A particle in a heptomino

· · A B C
· · D · ·
E F G · ·

A to G are unit squares. Bound the lowest eigenvalue λ of the continuum −∇² in the lettered region, with ψ = 0 on its walls. Is the five-point finite-difference eigenvalue a bound here?

Bounds are rounded outwards (lower ones down, upper ones up). Gaps and percentages come from the printed bounds.

Enlarging the region lowers λ, so the enclosing 5×3 box gives λ ≥ π²(1/25 + 1/9) ≥ 1.491. Rounding it into a disc of the same area 7 also lowers it (Faber–Krahn), so λ ≥ 2.4048²π/7 ≥ 2.595. Along a wall-to-wall chord of length ℓ, the kinetic energy is at least π²/ℓ² per unit probability. Summed over the axis-parallel chords through a point, 1/ℓ² is 1/9 + 1/9 = 2/9 in A and G; 1/9 + 1 = 10/9 in B, C, D, E and F. So λ ≥ 2π²/9 ≥ 2.193.

The inscribed 3×1 rectangle ABC gives λ ≤ 10π²/9 ≤ 10.97. A better trial state mixes the normalized ground states of three rectangles, each extended by zero: u₁ on ABC (3×1, level 10.97), u₂ on ADG (1×3, level 10.97) and u₃ on EFG (3×1, level 10.97). Where they overlap, (∫uᵢuⱼ, ∫∇uᵢ·∇uⱼ) is (0.128, 0.282) for u₁u₂ and u₂u₃. These are rounded to the safe side, and ψ = 7u₁ + 10u₂ + 7u₃ has ∫ψ² ≥ 233.84 and ∫|∇ψ|² ≤ 2251.02, so λ ≤ 9.627.

Hersch's method gives each shared edge its own number p, and adds p∫ψ² over that edge to the energy on one side and −p∫ψ² on the other, which changes nothing in total. Each square then separates into intervals with these Robin coefficients at their ends (∞ at walls), and λ is at least the lowest square's level. The table gives each interval's two coefficients and its ground state, with rounded constants and coordinates measured within the square, and adds up the exact levels, each rounded down.

square | x ends: ground state | y ends: ground state | level ≥
A | (∞, 1.3): sin(2.12x) | (0.7, ∞): sin(1.92(1−y)) | 4.49 + 3.68 = 8.17
B | (−1.3, 1.5): sinh(1.28(1−x) + 1.3) | (∞, ∞): sin(πy) | −1.66 + 9.86 = 8.20
C | (−1.5, ∞): sinh(1.29(1−x)) | (∞, ∞): sin(πy) | −1.66 + 9.86 = 8.20
D | (∞, ∞): sin(πx) | (−0.7, −0.7): cosh(1.26y − 0.63) | 9.86 − 1.58 = 8.28
E | (∞, −1.5): sinh(1.29x) | (∞, ∞): sin(πy) | −1.66 + 9.86 = 8.20
F | (1.5, −1.3): sinh(1.28x + 1.3) | (∞, ∞): sin(πy) | −1.66 + 9.86 = 8.20
G | (1.3, ∞): sin(2.12(1−x)) | (∞, 0.7): sin(1.92y) | 4.49 + 3.68 = 8.17

Hence λ ≥ 8.17, set by A and G. Subdividing tightens this. Each row below uses the optimal p on its grid for the lower bound, and Rayleigh–Ritz with piecewise biquadratic functions for the upper one. Graded parts grow as 1:3:5:… from both ends.

parts per side | numbers p | functions | lower | upper | gap/upper | time
1 | 6 | 13 | 8.22 | 9.17 | 10% | 8 ms
2 equal | 40 | 81 | 8.43 | 9.02 | 6.5% | 10 ms
4 equal | 192 | 385 | 8.67 | 8.95 | 3.1% | 30 ms
8 equal | 832 | 1665 | 8.80 | 8.93 | 1.5% | 90 ms
8 graded | 832 | 1665 | 8.854 | 8.912 | 0.65% | 90 ms
16 graded | 3456 | 6913 | 8.893 | 8.910 | 0.19% | 0.4 s

The certificate's 8.17 closes 88% of the gap between Faber–Krahn's 2.595 and the upper bound 8.910.

On a box, the five-point Laplacian always underestimates λ. On this region it gives, in floating point:

spacing | inner points | eigenvalue | verdict
1/2 | 13 | 8.201 | too low
1/3 | 40 | 8.721 | too low
1/4 | 81 | 8.864 | too low
1/6 | 205 | 8.936 | too high
1/8 | 385 | 8.947 | too high
1/12 | 913 | 8.944 | too high
1/16 | 1665 | 8.937 | too high
1/24 | 3841 | 8.929 | too high

It errs on both sides, so it is no bound of either kind.